Extinction rate of a population with infection, hopping and drift

Each site of an infinite chain is empty (0) or holds a particle (1). Strings of adjacent sites change as follows:
1 → 0 at rate 1
10 → 11 and 01 → 11 at rate 0.25 each
10 → 01 and 01 → 10 at rate 1.5 each
01 → 10 at rate 0.25
Bound the gap α above the empty state: the supremum of the rates at which the mean particle number decays exponentially from every finite start.

Bounds are rounded outwards (lower ones down, upper ones up). Percentages come from the printed bounds.

Let [w] count the occurrences of a pattern w, with * for any site, and let a prime denote the expected rate of change. Empty sites can be eliminated, as in [10] = [1] − [11]. Then
[1]′ = −0.5[1] − 0.5[11]
[11]′ = 0.5[1] − 5.75[11] + 3.75[1*1] − 0.5[111]
[1*1]′ = 3.75[11] − 8.5[1*1] − 0.5[111] + 3.75[1**1] − 0.5[1*11]
[111]′ = 0.5[11] + 0.5[1*1] − 7.25[111] + 1.75[1*11] + 2[11*1] − 0.5[1111]

Lower bounds. These equations need not close. It is enough to find a combination F, at least a multiple of the particle number, with F′ ≤ −γF in every finite configuration; then α ≥ γ.
- F = [1] has F′ = −0.5[1] − 0.5[11]. On the configurations 1, 11, 101, 111, 1001, 1011, 1101, 1111, −F′/F is 0.50, 0.75, 0.50, 0.83, 0.50, 0.67, 0.67, 0.88. In general −F′ − 0.5F = 0.5[11] ≥ 0, so α ≥ 0.5.
- F = 12[1] − [11] = 11[1] + [01] has F′ = −6.5[1] − 0.25[11] − 3.75[1*1] + 0.5[111]. On the configurations 1, 11, 101, 111, 1001, 1011, 1101, 1111, −F′/F is 0.54, 0.58, 0.70, 0.68, 0.54, 0.67, 0.67, 0.74. In general −F′ − 0.54F = 0.02[1] + 0.79[11] + 3.75[101] + 3.25[111] ≥ 0, so α ≥ 0.54.
- F = 50[1] − 7[11] − 3[1*1] + [111] = 41[1] + 6[01] + 3[001] + 2[011] has F′ = −28.5[1] + 4.5[11] − 0.25[1*1] − 2.25[111] − 11.25[1**1] + 3.25[1*11] + 2[11*1] − 0.5[1111]. On the configurations 1, 11, 101, 111, 1001, 1011, 1101, 1111, −F′/F is 0.57, 0.56, 0.59, 0.59, 0.68, 0.64, 0.65, 0.64. In general −F′ − 0.56F = 0.21[1] + 2.22[101] + 3.33[111] + 0.29[0010] + 11.25[1001] + 7.71[1011] + 9.25[1101] + 6.5[1111] ≥ 0, so α ≥ 0.56.

Upper bounds. Ending the process once its particles span more than 3 sites only speeds the decay. The shapes 1, 11, 101, 111 then have the generator G = [[−1.5,0.5,0,0], [2,−5.75,3.25,0.5], [2,3.25,−9.5,0.5], [0,2,1,−6.75]]. The vector f = (32, 28, 19, 13) has −Gf = (34, 28.75, 19, 12.75) ≤ 1.07f, so α ≤ 1.07. Widths 2, 4, 6, 9, 12 with f optimized give 1.28, 0.904, 0.736, 0.638, 0.607 (the last in 4 s).

An F with F′ ≥ −γF likewise gives α ≤ γ. Linear programs over the patterns up to each length, verified in integers, give:
length | α ≥ | α ≤ | seconds
1 | 0.500 | 1.00 | 0.2
2 | 0.548 | 0.897 | 0.2
3 | 0.571 | 0.774 | 0.2
4 | 0.582 | 0.703 | 0.2
5 | 0.587 | 0.660 | 0.3
6 | 0.589 | 0.635 | 0.4
8 | 0.590 | 0.610 | 5

So 0.590 ≤ α ≤ 0.607, a width of 2.8% of the upper bound. Counts of single sites reach 82% of the upper bound.